Slowest relaxation of a stirred mixture of 4 species

N particles react by
A + B ⇌ A + C, k = 2 forward, 3 back
A + B ⇌ A + D, k = 2 forward, 6 back
2B ⇌ 2C, k = 8 forward, 18 back
B + C ⇌ 2D, k = 1 forward, 6 back
B + D ⇌ 2C, k = 8 forward, 6 back
at rates k·nn′/N, or k·n(n − 1)/N for like reactants. Bound the master equation's least nonzero decay rate Δ, over all compositions, as N → ∞.

All bounds are rounded outwards (lower ones down, upper ones up).

Write dp/dt = −Hp/N. Detailed balance holds at A:B:C:D = 3:3:2:1, so H is similar to a sum of positive terms hᵢⱼ, one for each pair of particles. It conserves n(B) + n(C) + n(D). Two particles: H = [[4,−3,−6], [−2,3,0], [−2,0,6]] on AB,AC,AD; H = [[16,0,−36], [0,8,−12], [−16,−8,48]] on BB,BD,CC; H = [[1,−12], [−1,12]] on BC,DD; and H = 0 on any other pair. So a pair term has norm at most 62.23.

Upper bounds. The fractions obey a′ = 0, b′ = −4ab + 3ac + 6ad − 16b² − bc − 8bd + 42c² + 6d², c′ = 2ab − 3ac + 16b² − bc + 16bd − 48c² + 6d², d′ = 2ab − 6ad + 2bc − 8bd + 6c² − 12d². Near an equilibrium, linear observables are eigenfunctions up to an error of order 1/√N, so each nonzero eigenvalue x of the linearized dynamics is at least Δ. Among the species present, its matrix is minus the Jacobian. For absent species it is instead minus the rate matrix of one such particle in that background, which counts as lost when a reaction leaves two of them. A search for equilibria with low x gave these examples. By composition A:B:C:D,
1:0:0:0 has [[0,0,0,0], [0,4,−3,−6], [0,−2,3,0], [0,−2,0,6]], x²(x − 4)(x − 9) = 0, so Δ ≤ 4.
0:3:2:1 has [[0,0,0,0], [0,106,−165,12], [0,−110,195,−60], [0,4,−30,48]]/6, x²(6x² − 349x + 2520) = 0, so Δ ≤ 8.448.
18:3:2:1 has [[0,0,0,0], [0,178,−219,−96], [0,−146,249,−60], [0,−32,−30,156]]/24, x²(24x² − 583x + 3087) = 0, so Δ ≤ 7.799.
3:3:2:1 has [[0,0,0,0], [0,118,−174,−6], [0,−116,204,−60], [0,−2,−30,66]]/9, x²(9x² − 388x + 2592) = 0, so Δ ≤ (194 − 14√73)/9 ≤ 8.265.
3:6:4:2 has [[0,0,0,0], [0,224,−339,6], [0,−226,399,−120], [0,2,−60,114]]/15, x²(75x² − 3685x + 25524) = 0, so Δ ≤ 8.344.

Lower bounds. H² sums products of pair terms that coincide (≥ 0), share one particle (T) or are disjoint (R ≥ 0). If T + tR ≥ κH for n particles and some fixed t, averaging over the n-subsets of N particles gives T + tR(n − 3)/(N − 3) ≥ κH(N − 2)/(n − 2). For large N the left side is at most H², so Δ ≥ κ/(n − 2). For n = 3, κ is the least generalized eigenvalue away from the zero mode. On the classes of connected states on which H acts:
AAB,AAC,AAD: H = [[8,−6,−12], [−4,6,0], [−4,0,12]], T = [[68,−42,−120], [−28,30,24], [−40,12,96]], (κ − 4)(κ − 9) = 0, κ = 4
ABB,ABC,ABD,ACC,ACD,ADD: H = [[24,−3,−6,−36,0,0], [−4,8,0,−6,−6,−12], [−4,0,18,−12,−3,−12], [−16,−2,−8,54,0,0], [0,−2,−2,0,9,0], [0,−1,−2,0,0,24]], T = [[288,−3,−192,−414,36,108], [−4,50,96,−186,−42,−228], [−128,48,232,−48,−60,−384], [−184,−62,−32,594,24,120], [16,−14,−40,24,36,24], [12,−19,−64,30,6,360]], 122κ⁵ − 5658κ⁴ + 91507κ³ − 607333κ² + 1477700κ − 1078048 = 0, κ = 1.294
BBB,BBC,BBD,BCC,BCD,BDD,CCC,CCD,CDD,DDD: H = [[48,0,0,−36,0,0,0,0,0,0], [0,18,0,0,0,−12,−108,0,0,0], [0,0,32,−12,0,0,0,−36,0,0], [−48,0,−16,50,0,0,0,0,−12,0], [0,0,0,0,9,0,−36,0,0,−36], [0,−2,0,0,0,28,0,−12,0,0], [0,−16,0,0,−8,0,144,0,0,0], [0,0,−16,0,0,−16,0,48,0,0], [0,0,0,−2,0,0,0,0,12,0], [0,0,0,0,−1,0,0,0,0,36]], T = [[1536,0,0,−1224,0,0,0,0,432,0], [0,1218,0,0,576,−396,−10584,144,0,0], [0,0,640,−312,0,0,0,−576,144,0], [−1632,0,−416,1442,0,0,0,576,−588,0], [0,384,0,0,232,0,−3492,0,0,−1152], [0,−66,0,0,0,524,216,−240,0,0], [0,−1568,0,0,−776,192,13824,0,0,288], [0,32,−256,192,0,−320,0,96,0,0], [96,0,32,−98,0,0,0,0,12,0], [0,0,0,0,−32,0,36,0,0,864]], (κ⁴ − 41κ³ − 56κ² + 9536κ + 10240)(κ⁵ − 129κ⁴ + 3160κ³ + 3784κ² − 458112κ + 39424) = 0, κ = −13.24
That proves nothing.
For n = 4, t = 1, κ is the least generalized eigenvalue away from the zero mode. On the classes of connected states on which H acts:
AAAB,AAAC,AAAD: H = [[12,−9,−18], [−6,9,0], [−6,0,18]], T + R = [[204,−126,−360], [−84,90,72], [−120,36,288]], (κ − 8)(κ − 18) = 0, κ = 8
AABB,AABC,AABD,AACC,AACD,AADD: H = [[32,−6,−12,−36,0,0], [−8,15,0,−12,−12,−12], [−8,0,28,−12,−6,−24], [−16,−4,−8,60,0,0], [0,−4,−4,0,18,0], [0,−1,−4,0,0,36]], T + R = [[776,−96,−600,−792,144,360], [−128,270,264,−528,−276,−456], [−400,132,772,−96,−234,−1296], [−352,−176,−64,1284,72,240], [64,−92,−156,72,270,96], [40,−38,−216,60,24,1056]], κ = 7.460
the 10 states connected to ABBB: κ = 7.733
the 15 states connected to BBBB: κ = −11.42
That proves nothing.

Lower bounds on Δ as n grows. Knabe's version uses only the n-particle gap ε and the pair term's norm, and the other columns are κ/(n − 2):
n | largest matrix | gap ε of H ≥ | Knabe (ε − 62.23)/(n − 2) | t = 0 | t = 1 | t = 100 | seconds
3 | 10 | 0.9657 | none | fails (≈ −13) | fails (≈ −13) | fails (≈ −13) | 0.01
4 | 15 | 3.611 | none | fails (≈ −10) | fails (≈ −5.7) | 0.638 | 0.03
5 | 21 | 6.956 | none | fails (≈ −4.6) | fails (≈ −1.9) | 4 | 0.04
7 | 36 | 16.56 | none | fails (≈ −2.1) | 0.855 | 4 | 0.07
10 | 66 | 36 | none | fails (≈ −0.63) | 3.26 | 4 | 0.2
15 | 136 | 55.99 | none | 0.319 | 3.99999 | 3.99999 | 0.3
25 | 351 | 95.99 | 1.46 | 1.00 | 3.99999 | 3.99999 | 3

So Δ = 4 exactly. A worst state (uncertified) at n = 25, t = 100 has mean composition 96:<1:3:1%, against 100:0:0:0% for the best equilibrium above.